Is the ground state in a magnetic field rotationally symmetric?

(a) A particle in the plane has H = −∇² − BL + B²r²/4 + v, with L its angular momentum, B = 10 and v = r/4 + 2/r². Let E(m) be its lowest energy with L = m. Without a field the ground state has m = 0. Prove or refute that it still has.
(b) As in (a), with v = 2r + 2/r².

Bounds are rounded outwards (lower ones down, upper ones up). Differences and percentages come from the rounded numbers as printed.

(a) For ψ = rᵐe^(imθ)f(r) with m ≥ 0, f is a radial function in 2m + 2 dimensions with V = v + B²r²/4 − mB, and E(−m) = E(m) + 2mB.

For m = 5, V = 25r² + r/4 − 50 + 2/r². Take f = φ = r⁵ e^(−10r), so that f′/φ = 5/r − 10. Averaging over the normalized φ², ⟨rⁿ⁺¹⟩/⟨rⁿ⟩ = (n + 22)/20, so ⟨1/r²⟩ = 20/21, ⟨1/r⟩ = 20/21, ⟨r⟩ = 11/10 and ⟨r²⟩ = 253/200. Then
  kinetic = ⟨100 − 100/r + 25/r²⟩ = 100 − 2000/21 + 500/21 = 200/7
  potential = ⟨25r² + r/4 − 50 + 2/r²⟩ = 253/8 + 11/40 − 50 + 40/21 = −3401/210
and E(5) ≤ 200/7 − 3401/210 = 2599/210 < 12.38.

For m = 0, V = 25r² + r/4 + 2/r². For real W(r), integrating ‖ψ′ + Wψ‖² by parts gives H = A†A + U, with A = d/dr + W and U = V + div W − W², where div W = W′ + W/r (it is enough to treat ψ that vanish near r = 0). As A†A ≥ 0, E(0) ≥ inf U, and a number lies under U if the difference can be written with no negative term. With W = ar, U = (25 − a²)r² + r/4 + 2a + 2/r², and inf U is largest near a = 2.90. For W = 3r,
  div W = 6 and W² = 9r²
  U = 16r² + r/4 + 6 + 2/r²
  r²(U − 1268/75) = 16r⁴ + r³/4 − 818r²/75 + 2 = (r − 3/5)²(16r² + 500r/27 + 50/9) + 503r³/540 ≥ 0
so E(0) ≥ 1268/75 > 16.90.

So the claim is false. Uncertified, the levels for m = 0 to 5 are 24.307, 17.497, 14.695, 13.392, 12.676 and 12.234. The proved E(0) − E(5) ≥ 16.9 − 12.38 = 4.52 is 37% of the numerical difference.

(b) For m = 5, V = 25r² + 2r − 50 + 2/r². Take f = φ = r⁴ e^(−9r), so that f′/φ = 4/r − 9. Averaging over the normalized φ², ⟨rⁿ⁺¹⟩/⟨rⁿ⟩ = (n + 20)/18, so ⟨1/r²⟩ = 18/19, ⟨1/r⟩ = 18/19, ⟨r⟩ = 10/9 and ⟨r²⟩ = 35/27. Then
  kinetic = ⟨81 − 72/r + 16/r²⟩ = 81 − 1296/19 + 288/19 = 531/19
  potential = ⟨25r² + 2r − 50 + 2/r²⟩ = 875/27 + 20/9 − 50 + 36/19 = −6913/513
and E(5) ≤ 531/19 − 6913/513 = 7424/513 < 14.48.

For m = 0, V = 25r² + 2r + 2/r². With W = ar, U = (25 − a²)r² + 2r + 2a + 2/r², and inf U is largest near a = 2.98. For W = 3r,
  div W = 6 and W² = 9r²
  U = 16r² + 2r + 6 + 2/r²
  r²(U − 18) = 16r⁴ + 2r³ − 12r² + 2 = r(r − 3/5)²(16r + 106/5) + (192/25)(r − 1/2)² + 6r/125 + 2/25 ≥ 0
so E(0) ≥ 18.

So the claim is false. Uncertified, the levels for m = 0 to 5 are 25.453, 18.724, 16.088, 14.962, 14.417 and 14.134. The proved E(0) − E(5) ≥ 18 − 14.48 = 3.52 is 31% of the numerical difference.